Handy–Bessis bounds for the potential 1/r⁶ + 4r + r² (four dimensions, ℓ = 0)

A particle in four dimensions has H = p² + V(r), with V = 1/r⁶ + 4r + r² and ħ = 2m = 1. Its angular momentum is ℓ = 0. Bound the lowest level of this sector, E₀.

Bounds, including derived ones, are rounded outwards (lower ones down, upper ones up). Widths come from the printed numbers.

The reduced radial function u obeys −u″ + Uu = Eu, with U = r⁻⁶ + 0.75r⁻² + 4r + r², and vanishes at the origin faster than any power. The lowest state has no node, so μₜ = ∫rᵗu dr are the moments of a positive measure. For a test function h, (H − E)h = R with
  R = −h″ + (r² + 4r + 0.75r⁻² + r⁻⁶ − E)h.
At E = E₀, ∫Ru dr = 0. Taking h = rᵗ for any integer t gives
  μₜ₊₂ + 4μₜ₊₁ − Eμₜ − 0.25(2t + 1)(2t − 3)μₜ₋₂ + μₜ₋₆ = 0
With μ₀ = 1, in terms of E, μ₁, μ₋₁, μ₂, μ₋₂, μ₃, μ₋₃ and μ₋₄,
  μ₋₆ = E − 4μ₁ − μ₂ − 0.75μ₋₂
  μ₋₇ = −4 − μ₁ + Eμ₋₁ + 1.25μ₋₃
  μ₋₅ = Eμ₁ − 0.75μ₋₁ − 4μ₂ − μ₃
  μ₋₈ = −1 − 4μ₋₁ + Eμ₋₂ + 5.25μ₋₄

Their Hankel matrix must be positive, also when weighted by r. Where that fails, some h has R > 0, which the integral above forbids at E₀. At E = 9.5,
  h = r³ − 6r² + 11.4r − 6.5 + 1.2r⁻¹
  h″ = 6r − 12 + 2.4r⁻³
  R = r⁵ − 2r⁴ − 22.1r³ + 96.1r² − 138.35r + 74.05 − 2.85r⁻¹ − 4.875r⁻² − 0.5r⁻³ − 6r⁻⁴ + 11.4r⁻⁵ − 6.5r⁻⁶ + 1.2r⁻⁷
R is positive for r > 0, with minimum 0.33 at r ≈ 1.14. As h > 0 too, the local energy E + R/h exceeds E, and E₀ > 9.5 (Barta).
At E = 12,
  h = r⁴ − 10r³ + 37.5r² − 63.7r + 48.53 − 17r⁻¹ + 2.3r⁻²
  h″ = 12r² − 60r + 75 − 34r⁻³ + 13.8r⁻⁴
  R = r⁶ − 6r⁵ − 14.5r⁴ + 206.3r³ − 667.52r² + 994.02r − 694.935 + 165.425r⁻¹ + 9.7975r⁻² + 11.25r⁻³ + 25.425r⁻⁴ − 63.7r⁻⁵ + 48.53r⁻⁶ − 17r⁻⁷ + 2.3r⁻⁸
R is positive for r > 0, with minimum 0.13 at r ≈ 1.88. Here h changes sign at r ≈ 0.532 and 2.47. Kept only where h < 0, so that hR < 0, the test function is a trial state of energy below E, so E₀ < 12.
The table has the best bounds found as more moments are used, each with an exactly checked h. Diagonalization guides the search for E. The interval's width is relative to the first excitation energy in this sector, E₁ − E₀ ≈ 6.48.

moments | matrix size | E₀ | width | seconds
r⁻⁵ to r³ | 5 | ≥ 6.6 | — | 0.04
r⁻⁶ to r⁴ | 6 | ≥ 6.6 | — | 0.04
r⁻⁷ to r⁵ | 7 | ≥ 9.9 | — | 0.04
r⁻⁸ to r⁶ | 8 | [9.9, 11.7] | 0.28 | 0.04
r⁻⁹ to r⁷ | 9 | [10.80, 11.7] | 0.14 | 0.05
r⁻¹¹ to r⁹ | 11 | [10.96, 11.063] | 0.016 | 0.09
r⁻¹³ to r¹¹ | 13 | [11.026, 11.0339] | 0.0012 | 0.2
r⁻¹⁵ to r¹³ | 15 | [11.03142, 11.0326] | 1.8×10⁻⁴ | 0.2
r⁻¹⁷ to r¹⁵ | 17 | [11.031817, 11.03190] | 1.3×10⁻⁵ | 0.3
r⁻²¹ to r¹⁹ | 21 | [11.0318345, 11.03183534] | 1.3×10⁻⁷ | 0.6

With moments from r⁻¹¹ to r⁹: without the matrix weighted by r, only E₀ ≥ 9.4 is found.

E₀ is concave in the coefficient of r² in V, with slope ⟨r²⟩. The same method gives E₀ ≥ 10.8211729 at 0.9 and E₀ ≥ 11.2386018 at 1.1. The chords to E₀ ≤ 11.03183534 at 1 put ⟨r²⟩ in [2.067, 2.107], and diagonalization gives 2.087.

Let E* be the lowest level for ℓ = 1. With test functions h,
  R = −h″ + (r² + 4r + 3.75r⁻² + r⁻⁶ − E)h
  μₜ₊₂ + 4μₜ₊₁ − Eμₜ − 0.25(2t + 3)(2t − 5)μₜ₋₂ + μₜ₋₆ = 0
  μ₋₆ = E − 4μ₁ − μ₂ − 3.75μ₋₂
  μ₋₇ = −4 − μ₁ + Eμ₋₁ − 1.75μ₋₃
  μ₋₅ = Eμ₁ − 3.75μ₋₁ − 4μ₂ − μ₃
At E = 11.4,
  h = r³ − 6r² + 11.5r − 6.7 + 1.3r⁻¹
  h″ = 6r − 12 + 2.6r⁻³
  R = r⁵ − 2r⁴ − 23.9r³ + 107.7r² − 158.85r + 71.08 + 28.305r⁻¹ − 25.125r⁻² + 3.275r⁻³ − 6r⁻⁴ + 11.5r⁻⁵ − 6.7r⁻⁶ + 1.3r⁻⁷
R is positive for r > 0, with minimum 0.28 at r ≈ 1.35. Also h > 0, so E* > 11.4.
At E = 14,
  h = r⁴ − 11r³ + 45.3r² − 84.5r + 70.6 − 27r⁻¹ + 4r⁻²
  h″ = 12r² − 66r + 90.6 − 54r⁻³ + 24r⁻⁴
  R = r⁶ − 7r⁵ − 12.7r⁴ + 250.7r³ − 909.85r² + 1463.15r − 1013.125 + 77.125r⁻¹ + 209.75r⁻² − 58.25r⁻³ + 36.3r⁻⁴ − 84.5r⁻⁵ + 70.6r⁻⁶ − 27r⁻⁷ + 4r⁻⁸
R is positive for r > 0, with minimum 0.060 at r ≈ 2.20. Here h changes sign at r ≈ 0.622 and 2.79, so E* < 14.
Moments from r⁻²¹ to r¹⁹ put E* in [12.8274887, 12.8274903], and E* − E₀ in [1.79565336, 1.79565580].